Counting the levels of the attractive Hellmann potential

In the continuum in three dimensions, H = −½∇² + V(r) in atomic units, with V(r) = −(1 + 4e^(−5r))/r. For E = −0.0053, −0.009 and −0.021, limit the number N(ℓ) of levels below E with angular momentum ℓ, and the total Σ(2ℓ + 1)N(ℓ).

Limits and their constants are rounded outwards to the digits shown (lower ones down, upper ones up), before being turned into whole counts. The tables' limits and the percentages come from the printed numbers.

In t = ln r, N(ℓ) counts the levels of −d²/dt² − q below −λ², where λ = ℓ + ½ and q = r²(E − V)/0.5. At E = −0.0053, q = r(2 − 0.0106r + 8e^(−5r)), which peaks at r ≈ 94 and vanishes at 189. As q ≤ 94.34 ≤ 10.5², only ℓ ≤ 9 can count (Hardy). Each nodal interval needs its own share of ∫q₊^p dt, where q₊ = max(q, 0) (Bargmann for p = 1, otherwise Glaser–Martin–Grosse–Thirring):
∫q₊ dt ≈ 190.28, times 1/2, gives N ≤ 95.14/λ
∫q₊² dt ≈ 11869, times 3/16, gives N ≤ 2226/λ³
∫q₊⁴ dt ≈ 7.2420×10⁷, times 945/8192, gives N ≤ 8355000/λ⁷
∫√q₊ dt ≈ 32.064, times 2/π, gives N ≤ 20.42, as V is monotonic (Calogero–Cohn)
Solvable wells in t, with y ∝ r^b, give both limits. Morse's c + A(2y − y²) has ⌈(√A − √(λ² − c))/|b| − ½⌉ levels. A negative count means none. Interval arithmetic proves:
(a) Aimed at ℓ = 0, y = r/94 allows q ≥ 94(2y − y²), so N ≥ ⌈9.195 − λ⌉.
(b) Aimed at ℓ = 6, y = r/94 allows q ≤ 3.39 + 91(2y − y²), so N ≤ ⌈9.040 − √(λ² − 3.39)⌉ for λ² > 3.39.
(c) Aimed at ℓ = 0, y = (r/87)^(3/4) allows q ≤ 96(2y − y²), so N ≤ ⌈12.564 − 4λ/3⌉.
The table has the three integral limits that depend on λ, which are to be rounded down, and the lettered ones, which are to be rounded up. Then come the range that all the limits prove, Calogero and Cohn's included, and the true N from a validated node count.
ℓ | p=1 | p=2 | p=4 | (a) | (b) | (c) | proved | N
0 | 190.3 | 17900 | 1070000000 | 8.69 | none | 11.90 | 9–12 | 10
1 | 63.5 | 660 | 489000 | 7.69 | none | 10.57 | 8–11 | 8
2 | 38.1 | 143 | 13700 | 6.69 | 7.35 | 9.24 | 7–8 | 7
3 | 27.2 | 51.92 | 1300 | 5.69 | 6.07 | 7.90 | 6–7 | 6
4 | 21.2 | 24.5 | 224 | 4.69 | 4.94 | 6.57 | 5 | 5
5 | 17.3 | 13.4 | 54.9 | 3.69 | 3.86 | 5.24 | 4 | 4
6 | 14.7 | 8.11 | 17.1 | 2.69 | 2.81 | 3.90 | 3 | 3
7 | 12.7 | 5.28 | 6.26 | 1.69 | 1.77 | 2.57 | 2 | 2
8 | 11.2 | 3.63 | 2.61 | 0.69 | 0.75 | 1.24 | 1 | 1
9 | 10.1 | 2.60 | 1.20 | −0.31 | −0.27 | −0.10 | 0 | 0
The total, 286, is bracketed by 9 + 24 + 35 + 42 + 45 + 44 + 39 + 30 + 17 = 285 and 12 + 33 + 40 + 49 + 45 + 44 + 39 + 30 + 17 = 309. For ℓ ≤ 9, Bargmann alone allows 1873, and all the integrals 875. Numerically, as λ rises from ½, N drops at λ ≈ 0.61, 1.24, 2.21, 3.21, 4.21, 5.21, 6.21, 7.21, 8.21 and 9.21. These have Σλ ≈ 47.53 and Σλ³ ≈ 2211, which are 50% and 99% of their Lieb–Thirring limits, 95.14 and 2226.

At E = −0.009, q = r(2 − 0.018r + 8e^(−5r)), which peaks at r ≈ 56 and vanishes at 111. As q ≤ 55.56 ≤ 7.5², only ℓ ≤ 6 can count. The integrals are about 112.71, 4117.1, 8709500 and 24.967, so N ≤ 56.36/λ, 772.0/λ³, 1005000/λ⁷ and 15.90.
(a) Aimed at ℓ = 4, y = r/56 allows q ≥ −1.82 + 57(2y − y²), so N ≥ ⌈7.049 − √(λ² + 1.82)⌉.
(b) Aimed at ℓ = 0, y = r/51 allows q ≥ 51(2y − y²), so N ≥ ⌈6.641 − λ⌉.
(c) Aimed at ℓ = 4, y = r/56 allows q ≤ 0.7 + 55(2y − y²), so N ≤ ⌈6.917 − √(λ² − 0.7)⌉ for λ² > 0.7.
(d) Aimed at ℓ = 0, y = (r/51)^(3/4) allows q ≤ 57(2y − y²), so N ≤ ⌈9.567 − 4λ/3⌉.
ℓ | p=1 | p=2 | p=4 | (a) | (b) | (c) | (d) | proved | N
0 | 112.8 | 6180 | 129000000 | 5.61 | 6.14 | none | 8.91 | 7–9 | 7
1 | 37.6 | 229 | 58900 | 5.03 | 5.14 | 5.68 | 7.57 | 6 | 6
2 | 22.6 | 49.5 | 1650 | 4.20 | 4.14 | 4.57 | 6.24 | 5 | 5
3 | 16.2 | 18.1 | 157 | 3.29 | 3.14 | 3.52 | 4.91 | 4 | 4
4 | 12.6 | 8.48 | 26.9 | 2.35 | 2.14 | 2.50 | 3.57 | 3 | 3
5 | 10.3 | 4.65 | 6.61 | 1.38 | 1.14 | 1.49 | 2.24 | 2 | 2
6 | 8.68 | 2.82 | 2.06 | 0.41 | 0.14 | 0.48 | 0.91 | 1 | 1
The total, 140, is bracketed by 7 + 18 + 25 + 28 + 27 + 22 + 13 = 140 and 9 + 18 + 25 + 28 + 27 + 22 + 13 = 142.

At E = −0.021, q = r(2 − 0.042r + 8e^(−5r)), which peaks at r ≈ 24 and vanishes at 47.6. As q ≤ 23.81 ≤ 5.5², only ℓ ≤ 4 can count. The integrals are about 49.219, 757.77, 293830 and 16.881, so N ≤ 24.61/λ, 142.1/λ³, 33900/λ⁷ and 10.75.
(a) Aimed at ℓ = 3, y = r/24 allows q ≥ −1.24 + 25(2y − y²), so N ≥ ⌈4.500 − √(λ² + 1.24)⌉.
(b) Aimed at ℓ = 0, y = r/22 allows q ≥ 22(2y − y²), so N ≥ ⌈4.190 − λ⌉.
(c) Aimed at ℓ = 3, y = r/24 allows q ≤ 0.84 + 23(2y − y²), so N ≤ ⌈4.296 − √(λ² − 0.84)⌉ for λ² > 0.84.
(d) Aimed at ℓ = 0, y = (r/24)^(3/4) allows q ≤ 24(2y − y²), so N ≤ ⌈6.032 − 4λ/3⌉.
ℓ | p=1 | p=2 | p=4 | (a) | (b) | (c) | (d) | proved | N
0 | 49.3 | 1140 | 4340000 | 3.27 | 3.69 | none | 5.37 | 4–6 | 5
1 | 16.5 | 42.2 | 1990 | 2.63 | 2.69 | 3.11 | 4.04 | 3–4 | 3
2 | 9.85 | 9.10 | 55.6 | 1.76 | 1.69 | 1.98 | 2.70 | 2 | 2
3 | 7.04 | 3.32 | 5.27 | 0.82 | 0.69 | 0.92 | 1.37 | 1 | 1
4 | 5.47 | 1.56 | 0.91 | −0.14 | −0.31 | −0.10 | 0.04 | 0 | 0
The total, 31, is bracketed by 4 + 9 + 10 + 7 = 30 and 6 + 12 + 10 + 7 = 35.